A correlation in the five-colouring problem on the star (3.12.12) lattice

The infinite star (3.12.12) lattice has sites A to F in each cell (x,y). The bonds are A–B, A–C, A–F(0,−1), B–C, B–E(−1,0), C–D, D–E, D–F, E–F and their translates, where a bare letter means cell 0. Each site has one of the colours a, b, c, d, e, and δᵢⱼ is 1 for equal colours and 0 otherwise. The Boltzmann weight has a factor (1 − δᵢⱼ) for each bond. Bound ⟨δᵢⱼ⟩ on sites C and F(0,−1), averaged over the lattice's symmetries, in any periodic Gibbs state.

Bounds are rounded outwards (lower ones down, upper ones up), and the gaps between them come from the printed numbers.

Averaging over lattice symmetries and permuting the colours keeps a state Gibbs. In a Gibbs state any finite set of free sites has Boltzmann probabilities given its boundary (the Dobrushin–Lanford–Ruelle equations), but the boundary's distribution is unknown. So any quantity's average lies between its least and greatest conditional mean, and terms that average to zero by symmetry may be added to it first. The tables give these conditional means, with one boundary state for each distinct row of means, and in each ⟨X⟩ is the wanted average. Boundary states that break an exclusion, or leave the free sites no allowed state, cannot occur and are left out.

Let site 0 = A be free, with the boundary 1 = B, 2 = C, 3 = F(0,−1). Take X = (δ₁₃ + δ₂₃)/2.
boundary | odds a:b:c:d:e | X
aba | 0:0:1:1:1 | 1/2
abc | 0:0:0:1:1 | 0
X is least at abc, so ⟨X⟩ ≥ 0. X is greatest at aba, so ⟨X⟩ ≤ 1/2.

Let sites 0 = A and 1 = B be free, with the boundary 2 = C, 3 = F(0,−1), 4 = E(−1,0). Take X = (δ₀₄ + δ₁₃)/2 and Y = (δ₂₃ + δ₂₄)/2. By symmetry ⟨X⟩ = ⟨Y⟩.
boundary | X | Y | X − (X − Y) | X − (3/10)(X − Y)
aaa | 0 | 1 | 1.000 | 3/10
aab | 1/6 | 1/2 | 0.500 | 0.267
abb | 0 | 0 | 0 | 0
abc | 3/7 | 0 | 0 | 3/10
X − (X − Y) is least at abb and abc, so ⟨X⟩ ≥ 0. X − (3/10)(X − Y) is greatest at aaa and abc, so ⟨X⟩ ≤ 3/10.

Let sites 0 = E(−1,0), 1 = A and 2 = B be free, with the boundary 3 = D(−1,0), 4 = F(−1,0), 5 = C, 6 = F(0,−1). Take X = δ₀₁, Y = δ₀₅ and V = δ₅₆. By symmetry ⟨X⟩ = ⟨Y⟩ and ⟨Y⟩ = ⟨V⟩.
boundary | X | Y | V | X − (11/41)(X − Y) + (1/41)(Y − V) | X − (15/46)(X − Y) − (1/26)(Y − V)
abaa | 1/3 | 0 | 1 | 9/41 | 0.263
abab | 3/7 | 0 | 0 | 0.314 | 93/322
abac | 3/10 | 0 | 0 | 9/41 | 0.202
abca | 6/23 | 9/23 | 0 | 0.305 | 0.288
abcc | 1/5 | 2/5 | 1 | 0.239 | 0.288
abcd | 3/22 | 9/22 | 0 | 9/41 | 0.210
X − (11/41)(X − Y) + (1/41)(Y − V) is least at abaa, abac and abcd, so ⟨X⟩ ≥ 9/41. X − (15/46)(X − Y) − (1/26)(Y − V) is greatest at abab, so ⟨X⟩ ≤ 93/322.

Let sites 0 = A, 1 = B and 2 = C be free, with the boundary 3 = F(0,−1), 4 = E(−1,0), 5 = D. Take X = (δ₀₄ + δ₀₅ + δ₁₃ + δ₁₅ + δ₂₃ + δ₂₄)/6.
boundary | X
aaa | 0
aab | 7/30
abc | 9/32
X is least at aaa, so ⟨X⟩ ≥ 0. X is greatest at abc, so ⟨X⟩ ≤ 9/32.

Using every such identity gives a linear program for the boundary states' probabilities. Each row below adds one set of free sites, which replaces any that it contains. Gaps are relative to |⟨δᵢⱼ⟩ − 1/5|, the distance from random states, which is 0.0460 at the last row's midpoint.
region added | unknowns | ⟨δᵢⱼ⟩ ≥ | ⟨δᵢⱼ⟩ ≤ | gap | time
each single site | 2 | 0.000 | 0.500 | 1087% | <0.01 s
A, B | 4 | 0.000 | 0.300 | 652% | <0.01 s
F(0,−1), A | 9 | 0.000 | 0.300 | 652% | <0.01 s
A, B, C | 8 | 0.000 | 0.282 | 613% | <0.01 s
E(−1,0), A, B | 13 | 0.219 | 0.282 | 137% | 0.02 s
A, B, C, D | 7 | 0.223 | 0.282 | 128% | 0.01 s
D(−1,0), E(−1,0), A, B, C | 15 | 0.237 | 0.255 | 39% | 0.1 s
D(−1,0), E(−1,0), F(−1,0), A, B, C | 9 | 0.237 | 0.255 | 39% | 0.03 s

In row 7, the range is [0.191, 0.320] from one region and its own symmetries alone, the same with identities between single sites and [0.237, 0.255] with those between pairs. The largest shifts, in total variation, that each neighbour alone can cause in a site's distribution sum to as much as 3×1/2 = 1.50, so Dobrushin's criterion does not apply.